A sum of squares for three coupled anharmonic coordinates

(a) A particle in three dimensions has H = −∇² + V with V = x⁴/2 + x²y²/4 + y⁴/4 + 9y²z² + 9z⁴ (ħ²/2m = 1). E₀ is its lowest energy. Enclose E₀ between a sum of squares and a Gaussian.
(b) As in (a), with V = 2x⁴ + x²y²/4 + y⁴/4 + 9y²z² + 9z⁴.
(c) As in (a), with V = 4x⁴ + x²y²/4 + y⁴/4 + 9y²z² + 9z⁴.

Bounds are rounded outwards (lower ones down, upper ones up). Gaps and percentages come from the rounded numbers as printed.

(a) For any real vector field W, H = ΣAᵢ†Aᵢ + U with Aᵢ = ∂ᵢ + Wᵢ and U = V + div W − |W|². So E₀ ≥ min U.

W = (x, y, z) has div W = 3 and |W|² = x² + y² + z², so
  U = x⁴/2 + x²y²/4 + y⁴/4 + 9y²z² + 9z⁴ − x² − y² − z² + 3
    = (1/2)(x² + y²/4 − z² − 1)² + (7/32)(y² + 36z²/7 − 12/7)² + (19/7)(z² − 1/38)² + x²z² + 7y²z² + 2z² + 141/76
and E₀ ≥ 141/76 > 1.85.

W = (2x/3, y, 7z/3) has div W = 4 and |W|² = 4x²/9 + y² + 49z²/9, so
  U = x⁴/2 + x²y²/4 + y⁴/4 + 9y²z² + 9z⁴ − 4x²/9 − y² − 49z²/9 + 4
    = (1/2)(x² + y²/4 − z²/2 − 4/9)² + (7/32)(y² + 6z² − 128/63)² + (z² − 1/6)² + x²z²/2 + 13y²z²/2 + 6737/2268
and E₀ ≥ 6737/2268 > 2.97.

Upper bound. Let ψ² be Gaussian with variances (α, β, δ) and mean 0, so that its kinetic energy is 1/(4α) + 1/(4β) + 1/(4δ). Here ⟨V⟩ = 3α²/2 + αβ/4 + 3β²/4 + 9βδ + 27δ². With α = 1/2, β = 1/3 and δ = 1/6, E₀ ≤ (1/2 + 3/4 + 3/2) + (3/8 + 1/24 + 1/12 + 1/2 + 3/4) = 9/2 = 4.5.

So 2.97 ≤ E₀ ≤ 4.50, a gap of 35% of the zero-point energy. Numerically (uncertified) E₀ ≈ 4.371. On the same scale the lower bounds 1.85 and 2.97 miss it by 58% and 32%, and the upper by 3.0%.

(b) W = (x, y, z) has div W = 3 and |W|² = x² + y² + z², so
  U = 2x⁴ + x²y²/4 + y⁴/4 + 9y²z² + 9z⁴ − x² − y² − z² + 3
    = 2(x² + y²/16 − z²/2 − 1/4)² + (31/128)(y² + 72z²/31 − 60/31)² + (223/31)(z² − 5/223)² + 2x²z² + 8y²z² + z² + 438/223
and E₀ ≥ 438/223 > 1.96.

W = (4x/3, y, 7z/3) has div W = 14/3 and |W|² = 16x²/9 + y² + 49z²/9, so
  U = 2x⁴ + x²y²/4 + y⁴/4 + 9y²z² + 9z⁴ − 16x²/9 − y² − 49z²/9 + 14/3
    = 2(x² + y²/16 − 4/9)² + (31/128)(y² + 176z²/31 − 512/279)² + (37/31)(z² − 1/6)² + 25y²z²/4 + 1109/324
and E₀ ≥ 1109/324 > 3.42.

Upper bound. Here ⟨V⟩ = 6α² + αβ/4 + 3β²/4 + 9βδ + 27δ². With α = 3/10, β = 2/5 and δ = 3/20, E₀ ≤ (5/6 + 5/8 + 5/3) + (27/50 + 3/100 + 3/25 + 27/50 + 243/400) = 397/80 < 4.97.

So 3.42 ≤ E₀ ≤ 4.97, a gap of 32% of the zero-point energy. Numerically (uncertified) E₀ ≈ 4.850. On the same scale the lower bounds 1.96 and 3.42 miss it by 60% and 29%, and the upper by 2.5%.

(c) W = (x, y, z) has div W = 3 and |W|² = x² + y² + z², so
  U = 4x⁴ + x²y²/4 + y⁴/4 + 9y²z² + 9z⁴ − x² − y² − z² + 3
    = 4(x² + y²/32 − z²/4 − 1/8)² + (63/256)(y² + 136z²/63 − 124/63)² + (479/63)(z² − 5/479)² + 2x²z² + 8y²z² + z² + 950/479
and E₀ ≥ 950/479 > 1.98.

W = (3x/2, y, 5z/2) has div W = 5 and |W|² = 9x²/4 + y² + 25z²/4, so
  U = 4x⁴ + x²y²/4 + y⁴/4 + 9y²z² + 9z⁴ − 9x²/4 − y² − 25z²/4 + 5
    = 4(x² + y²/32 − z²/16 − 9/32)² + (63/256)(y² + 46z²/9 − 17/9)² + (23/9)(z² − 59/184)² + x²z²/2 + 13y²z²/2 + 5215/1472
and E₀ ≥ 5215/1472 > 3.54.

Upper bound. Here ⟨V⟩ = 12α² + αβ/4 + 3β²/4 + 9βδ + 27δ². With α = 1/5, β = 2/5 and δ = 3/20, E₀ ≤ (5/4 + 5/8 + 5/3) + (12/25 + 1/50 + 3/25 + 27/50 + 243/400) = 6371/1200 < 5.31.

So 3.54 ≤ E₀ ≤ 5.31, a gap of 34% of the zero-point energy. Numerically (uncertified) E₀ ≈ 5.192. On the same scale the lower bounds 1.98 and 3.54 miss it by 62% and 32%, and the upper by 2.3%.